Anticommuting sets for ten Majorana fermions with nine couplings

The γᵢ are Hermitian, with γᵢγⱼ + γⱼγᵢ = 2δᵢⱼ, and act on 32 states, of both fermion parities. A string is a Hermitian product such as iγ₁γ₂, and squares to 1. Enclose the lowest eigenvalue E₀ of
  (a) H = iγ₂γ₃ + iγ₂γ₇ − iγ₃γ₈ − iγ₆γ₈ + iγ₇γ₉ − γ₁γ₄γ₇γ₁₀ − γ₂γ₅γ₇γ₁₀ + γ₂γ₆γ₉γ₁₀ + γ₃γ₅γ₈γ₁₀
  (b) H = −3iγ₂γ₃ − 3iγ₂γ₇ − 4iγ₃γ₈ − 4iγ₆γ₈ + 3iγ₇γ₉ + 3γ₁γ₄γ₇γ₁₀ − 4γ₂γ₅γ₇γ₁₀ − 2γ₂γ₆γ₉γ₁₀ + γ₃γ₅γ₈γ₁₀

Bounds are rounded outwards (lower ones down, upper ones up). Percentages come from the rounded numbers as printed.

(a) Giving each term its own lowest eigenvalue, E₀ ≥ −9. These terms anticommute:
  iγ₂γ₃ with iγ₂γ₇, iγ₃γ₈, γ₂γ₅γ₇γ₁₀, γ₂γ₆γ₉γ₁₀, γ₃γ₅γ₈γ₁₀
  iγ₂γ₇ with iγ₇γ₉, γ₁γ₄γ₇γ₁₀, γ₂γ₆γ₉γ₁₀
  iγ₃γ₈ with iγ₆γ₈
  iγ₆γ₈ with γ₂γ₆γ₉γ₁₀, γ₃γ₅γ₈γ₁₀
  iγ₇γ₉ with γ₁γ₄γ₇γ₁₀, γ₂γ₅γ₇γ₁₀, γ₂γ₆γ₉γ₁₀
  γ₁γ₄γ₇γ₁₀ with γ₂γ₆γ₉γ₁₀, γ₃γ₅γ₈γ₁₀
  γ₂γ₆γ₉γ₁₀ with γ₃γ₅γ₈γ₁₀
A sum Σ aP of mutually anticommuting strings squares to Σ a², so it is at least −√(Σ a²). Splitting the terms into such groups,
  iγ₂γ₃ − iγ₃γ₈ ≥ −√(1 + 1) = −√2
  iγ₂γ₇ + iγ₇γ₉ − γ₁γ₄γ₇γ₁₀ + γ₂γ₆γ₉γ₁₀ ≥ −√(1 + 1 + 1 + 1) = −2
  −iγ₆γ₈ + γ₃γ₅γ₈γ₁₀ ≥ −√(1 + 1) = −√2
  −γ₂γ₅γ₇γ₁₀ ≥ −1
and E₀ ≥ −3 − 2√2 ≥ −5.8285.

Putting a = ⟨P⟩ gives Σ⟨P⟩² ≤ 1 on any such set. These inequalities can be added with weights, even where the sets overlap. The weighted sets
  2 × {iγ₃γ₈, iγ₆γ₈}
  2 × {iγ₂γ₃, γ₂γ₅γ₇γ₁₀}
  1 × {iγ₂γ₃, γ₂γ₆γ₉γ₁₀, γ₃γ₅γ₈γ₁₀}
  3 × {iγ₂γ₇, iγ₇γ₉, γ₁γ₄γ₇γ₁₀, γ₂γ₆γ₉γ₁₀}
  1 × {iγ₆γ₈, γ₂γ₆γ₉γ₁₀, γ₃γ₅γ₈γ₁₀}
add up to 3⟨iγ₂γ₃⟩² + 3⟨iγ₂γ₇⟩² + 2⟨iγ₃γ₈⟩² + 3⟨iγ₆γ₈⟩² + 3⟨iγ₇γ₉⟩² + 3⟨γ₁γ₄γ₇γ₁₀⟩² + 2⟨γ₂γ₅γ₇γ₁₀⟩² + 5⟨γ₂γ₆γ₉γ₁₀⟩² + 2⟨γ₃γ₅γ₈γ₁₀⟩² ≤ 9. By Cauchy–Schwarz, with each squared coupling divided by its coefficient in that sum,
  ⟨H⟩² ≤ 9·(1/3 + 1/3 + 1/2 + 1/3 + 1/3 + 1/3 + 1/2 + 1/5 + 1/2) = 303/10,
so E₀ ≥ −5.5046.

For an upper bound, start from the uniform mixture with iγ₃γ₈ = γ₂γ₅γ₇γ₁₀ = 1, γ₂γ₆γ₉γ₁₀ = −1. With c = cos θ and s = sin θ, U = exp(iθG/2) has U†PU = cP + i·sPG if P anticommutes with G. Apply U in turn for
  G = γ₆γ₇γ₉γ₁₀, c₁ = 3/5, s₁ = 4/5
  G = iγ₁γ₂γ₄γ₆γ₇γ₉, c₂ = 21/29, s₂ = 20/29
  G = iγ₃γ₆, c₃ = 12/13, s₃ = 5/13
  G = γ₂γ₅γ₉γ₁₀, c₄ = 12/13, s₄ = 5/13
Only products of the fixed strings have nonzero means in the starting state, so ⟨iγ₂γ₃⟩ = 0, ⟨iγ₂γ₇⟩ = −s₁c₄ = −48/65, ⟨iγ₃γ₈⟩ = c₃ = 12/13, ⟨iγ₆γ₈⟩ = s₃ = 5/13, ⟨iγ₇γ₉⟩ = −s₄ = −5/13, ⟨γ₁γ₄γ₇γ₁₀⟩ = c₁s₂c₄ = 144/377, ⟨γ₂γ₅γ₇γ₁₀⟩ = c₄ = 12/13, ⟨γ₂γ₆γ₉γ₁₀⟩ = −c₁c₂c₃c₄ = −9072/24505, ⟨γ₃γ₅γ₈γ₁₀⟩ = −s₁c₃ = −48/65. This gives ⟨H⟩ = −48/65 − 12/13 − 5/13 − 5/13 − 144/377 − 12/13 − 9072/24505 − 48/65 ≤ −4.8444.

Hence −5.5046 ≤ E₀ ≤ −4.8444, a gap of 14% of the trial energy's depth below the spectrum's mean (at 0). Numerically (uncertified) E₀ ≈ −5.1925, so the upper bound has 53% of the slack.

(b) Term by term, E₀ ≥ −27. Grouping the terms,
  −3iγ₂γ₃ − 4γ₂γ₅γ₇γ₁₀ ≥ −√(9 + 16) = −5
  −3iγ₂γ₇ + 3iγ₇γ₉ + 3γ₁γ₄γ₇γ₁₀ − 2γ₂γ₆γ₉γ₁₀ ≥ −√(9 + 9 + 9 + 4) = −√31
  −4iγ₃γ₈ − 4iγ₆γ₈ ≥ −√(16 + 16) = −4√2
  γ₃γ₅γ₈γ₁₀ ≥ −1
and E₀ ≥ −6 − 4√2 − √31 ≥ −17.2247.

The weighted sets
  4 × {iγ₃γ₈, iγ₆γ₈}
  4 × {iγ₂γ₃, γ₂γ₅γ₇γ₁₀}
  4 × {iγ₂γ₇, iγ₇γ₉, γ₁γ₄γ₇γ₁₀, γ₂γ₆γ₉γ₁₀}
  1 × {iγ₆γ₈, γ₂γ₆γ₉γ₁₀, γ₃γ₅γ₈γ₁₀}
add up to 4⟨iγ₂γ₃⟩² + 4⟨iγ₂γ₇⟩² + 4⟨iγ₃γ₈⟩² + 5⟨iγ₆γ₈⟩² + 4⟨iγ₇γ₉⟩² + 4⟨γ₁γ₄γ₇γ₁₀⟩² + 4⟨γ₂γ₅γ₇γ₁₀⟩² + 5⟨γ₂γ₆γ₉γ₁₀⟩² + ⟨γ₃γ₅γ₈γ₁₀⟩² ≤ 13. By Cauchy–Schwarz,
  ⟨H⟩² ≤ 13·(9/4 + 9/4 + 16/4 + 16/5 + 9/4 + 9/4 + 16/4 + 4/5 + 1) = 286,
so E₀ ≥ −√286 ≥ −16.9116.

For an upper bound, start from the uniform mixture with iγ₆γ₈ = γ₂γ₅γ₇γ₁₀ = 1, γ₁γ₄γ₇γ₁₀ = −1. Apply U in turn for
  G = iγ₃γ₆, c₁ = 21/29, s₁ = −20/29
  G = γ₁γ₂γ₄γ₁₀, c₂ = 4/5, s₂ = 3/5
  G = γ₃γ₅γ₇γ₁₀, c₃ = 12/13, s₃ = −5/13
  G = γ₁γ₄γ₉γ₁₀, c₄ = 12/13, s₄ = −5/13
Then ⟨iγ₂γ₃⟩ = −s₃ = 5/13, ⟨iγ₂γ₇⟩ = s₂c₃ = 36/65, ⟨iγ₃γ₈⟩ = −s₁c₃ = 240/377, ⟨iγ₆γ₈⟩ = c₁ = 21/29, ⟨iγ₇γ₉⟩ = c₂s₄ = −4/13, ⟨γ₁γ₄γ₇γ₁₀⟩ = −c₂c₄ = −48/65, ⟨γ₂γ₅γ₇γ₁₀⟩ = c₃c₄ = 144/169, ⟨γ₂γ₆γ₉γ₁₀⟩ = 0, ⟨γ₃γ₅γ₈γ₁₀⟩ = −s₁s₂c₃c₄ = 1728/4901. This gives ⟨H⟩ = −3·(5/13) − 3·(36/65) − 4·(240/377) − 4·(21/29) + 3·(−4/13) + 3·(−48/65) − 4·(144/169) + 1728/4901 ≤ −14.4525.

Hence −16.9116 ≤ E₀ ≤ −14.4525, a gap of 17% of the trial energy's depth below the spectrum's mean (at 0). Numerically E₀ ≈ −15.3639, so the lower bound has 63% of the slack.